A correlation in the Ising model with couplings of both signs in a field on the square–octagon lattice with two types of bond

The infinite square–octagon lattice has sites A, B, C and D in each cell (x,y). With a bare letter meaning cell 0, the bonds of type 1 are the translates of A–B, A–C, A–D(0,−1), B–D and C–D; those of type 2 are the translates of B–C(−1,0). Each site has a spin + or −, and δᵢⱼ is 1 for equal spins and 0 otherwise, while uᵢ is 1 for + and 0 for −. The Boltzmann weight has a factor (2/5)^δᵢⱼ for each bond of type 1, 4^δᵢⱼ for each bond of type 2 and 5^uᵢ for each site. Up to a shift of the energy's zero, that is H = −ΣJσᵢσⱼ − hΣσᵢ with βJ₁ = −0.458, βJ₂ = 0.693 and βh = 0.805. Bound ⟨δᵢⱼ⟩ on sites B and C, averaged over the lattice's symmetries, in any periodic Gibbs state.

Bounds are rounded outwards (lower ones down, upper ones up), and the gaps between them come from the printed numbers.

Averaging over lattice symmetries keeps a state Gibbs. In a Gibbs state any finite set of free sites has Boltzmann probabilities given its boundary (the Dobrushin–Lanford–Ruelle equations), but the boundary's distribution is unknown. So any quantity's average lies between its least and greatest conditional mean, and terms that average to zero by symmetry may be added to it first. The tables give these conditional means, with one boundary state for each distinct row of means, and in each ⟨X⟩ is the wanted average.

Let site 0 = A be free, with the boundary 1 = B, 2 = C, 3 = D(0,−1). Take X = δ₁₂.
boundary | odds +:− | X
+++ | 8:25 | 1
+−+ | 2:1 | 0
X is least at +−+, so ⟨X⟩ ≥ 0. X is greatest at +++, so ⟨X⟩ ≤ 1.

Let sites 0 = A and 1 = B be free, with the boundary 2 = C, 3 = D(0,−1), 4 = D, 5 = C(−1,0). Take X = δ₁₂, Y = δ₀₁, V = δ₁₄ and W = δ₀₂. By symmetry ⟨Y⟩ = ⟨V⟩ and ⟨Y⟩ = ⟨W⟩.
boundary | odds ++:+−:−+:−− | X | Y | V | W | X + (1/6)(Y − V) + (1/11)(Y − W) | X − (1/8)(Y − V) + (4/5)(Y − W)
++++ | 32:10:100:5 | 44/49 | 37/147 | 44/49 | 2/7 | 0.787 | 373/392
+++− | 8:40:25:20 | 11/31 | 28/93 | 11/31 | 16/31 | 0.326 | 0.190
++−+ | 40:2:125:1 | 55/56 | 41/168 | 1/56 | 1/4 | 1.019 | 0.949
++−− | 40:32:125:16 | 55/71 | 56/213 | 16/71 | 24/71 | 0.774 | 0.710
+−++ | 80:25:40:2 | 40/49 | 82/147 | 40/49 | 5/7 | 0.759 | 0.723
+−+− | 10:50:5:4 | 5/23 | 14/69 | 5/23 | 20/23 | 703/4554 | −0.314
+−−+ | 500:25:250:2 | 250/259 | 502/777 | 9/259 | 25/37 | 1.064 | 0.865
+−−− | 250:200:125:16 | 125/197 | 266/591 | 72/197 | 150/197 | 0.620 | 0.375
−+++ | 80:25:40:2 | 9/49 | 82/147 | 40/49 | 2/7 | 0.165 | 0.434
−++− | 10:50:5:4 | 18/23 | 14/69 | 5/23 | 3/23 | 0.787 | 0.842
−+−+ | 500:25:250:2 | 9/259 | 502/777 | 9/259 | 12/37 | 0.166 | 0.216
−+−− | 250:200:125:16 | 72/197 | 266/591 | 72/197 | 47/197 | 0.399 | 0.524
−−++ | 2000:625:160:8 | 211/931 | 0.7189 | 720/931 | 8/133 | 0.277 | 0.760
−−+− | 125:625:10:8 | 211/256 | 133/768 | 45/256 | 3/128 | 0.837 | 0.944
−−−+ | 12500:625:1000:8 | 0.045 | 0.885 | 0.045 | 48/673 | 0.259 | 0.591
−−−− | 3125:2500:250:32 | 0.429 | 287/537 | 0.429 | 94/1969 | 0.491 | 0.805
X + (1/6)(Y − V) + (1/11)(Y − W) is least at +−+−, so ⟨X⟩ ≥ 703/4554. X − (1/8)(Y − V) + (4/5)(Y − W) is greatest at ++++, so ⟨X⟩ ≤ 373/392.

Let sites 0 = A, 1 = B and 2 = C be free, with the boundary 3 = D(0,−1), 4 = D, 5 = C(−1,0), 6 = B(1,0). Take X = δ₁₂, Y = u₃, V = u₄ and W = u₀. By symmetry ⟨Y⟩ = ⟨V⟩ and ⟨W⟩ = ⟨Y⟩.
boundary | X | Y | V | W | X − (3/14)(Y − V) − (2/19)(W − Y) | X − (4/17)(Y − V) − (1/12)(W − Y)
++++ | 361/441 | 1 | 1 | 1/3 | 0.889 | 0.874
+++− | 62/147 | 1 | 1 | 4/7 | 0.467 | 0.457
++−− | 83/123 | 1 | 1 | 32/41 | 0.698 | 0.693
+−++ | 0.9649 | 1 | 0 | 25/97 | 0.829 | 0.791
+−+− | 0.766 | 1 | 0 | 25/72 | 0.620 | 0.585
+−−− | 0.667 | 1 | 0 | 0.449 | 0.511 | 0.478
−+++ | 379/539 | 0 | 1 | 25/33 | 0.838 | 0.875
−++− | 137/392 | 0 | 1 | 25/28 | 0.470 | 0.510
−+−− | 149/209 | 0 | 1 | 200/209 | 0.826 | 0.868
−−++ | 0.9329 | 0 | 0 | 625/913 | 0.861 | 0.8759
−−+− | 0.627 | 0 | 0 | 625/813 | 0.546 | 0.563
−−−− | 0.5542 | 0 | 0 | 0.8359 | 0.4662 | 0.485
X − (3/14)(Y − V) − (2/19)(W − Y) is least at −−−−, so ⟨X⟩ ≥ 0.4662. X − (4/17)(Y − V) − (1/12)(W − Y) is greatest at −−++, so ⟨X⟩ ≤ 0.8759.

Using every such identity gives a linear program for the boundary states' probabilities. Each row below adds one set of free sites, which replaces any that it contains. Gaps are relative to |⟨δᵢⱼ⟩ − 1/2|, the distance from random states, which is 0.244 at the Monte Carlo estimate ⟨δᵢⱼ⟩ ≈ 0.744.
region added | unknowns | ⟨δᵢⱼ⟩ ≥ | ⟨δᵢⱼ⟩ ≤ | gap | time
each single site | 12 | 0.481 | 1.000 | 213% | 0.01 s
D(0,−1), A | 13 | 0.517 | 1.000 | 198% | <0.01 s
C(−1,0), B | 14 | 0.565 | 1.000 | 178% | <0.01 s
A, B | 30 | 0.646 | 0.893 | 101% | 0.02 s
A, B, C | 26 | 0.681 | 0.847 | 68% | 0.02 s
A, B, D | 38 | 0.690 | 0.837 | 60% | 0.03 s
A, B, C, D | 23 | 0.691 | 0.837 | 60% | 0.01 s
A, B, C, D, A(0,1) | 27 | 0.707 | 0.832 | 51% | 0.02 s
B(0,−1), C(0,−1), D(0,−1), A, B, C | 51 | 0.711 | 0.829 | 48% | 0.03 s
A, B, C, D, A(0,1), B(0,1), C(0,1) | 47 | 0.714 | 0.827 | 46% | 0.04 s

In row 10, the range is [0.417, 0.918] from one region and its own symmetries alone, [0.710, 0.830] with identities between single sites and [0.714, 0.828] with those between pairs. With the weight (2/5)^(δᵢⱼ) changed to w^(δᵢⱼ), row 10 gives [0.763, 0.946] at w = 1/6, [0.707, 0.885] at w = 1/4, [0.751, 0.821] at w = 3/5 and [0.787, 0.838] at w = 3/4.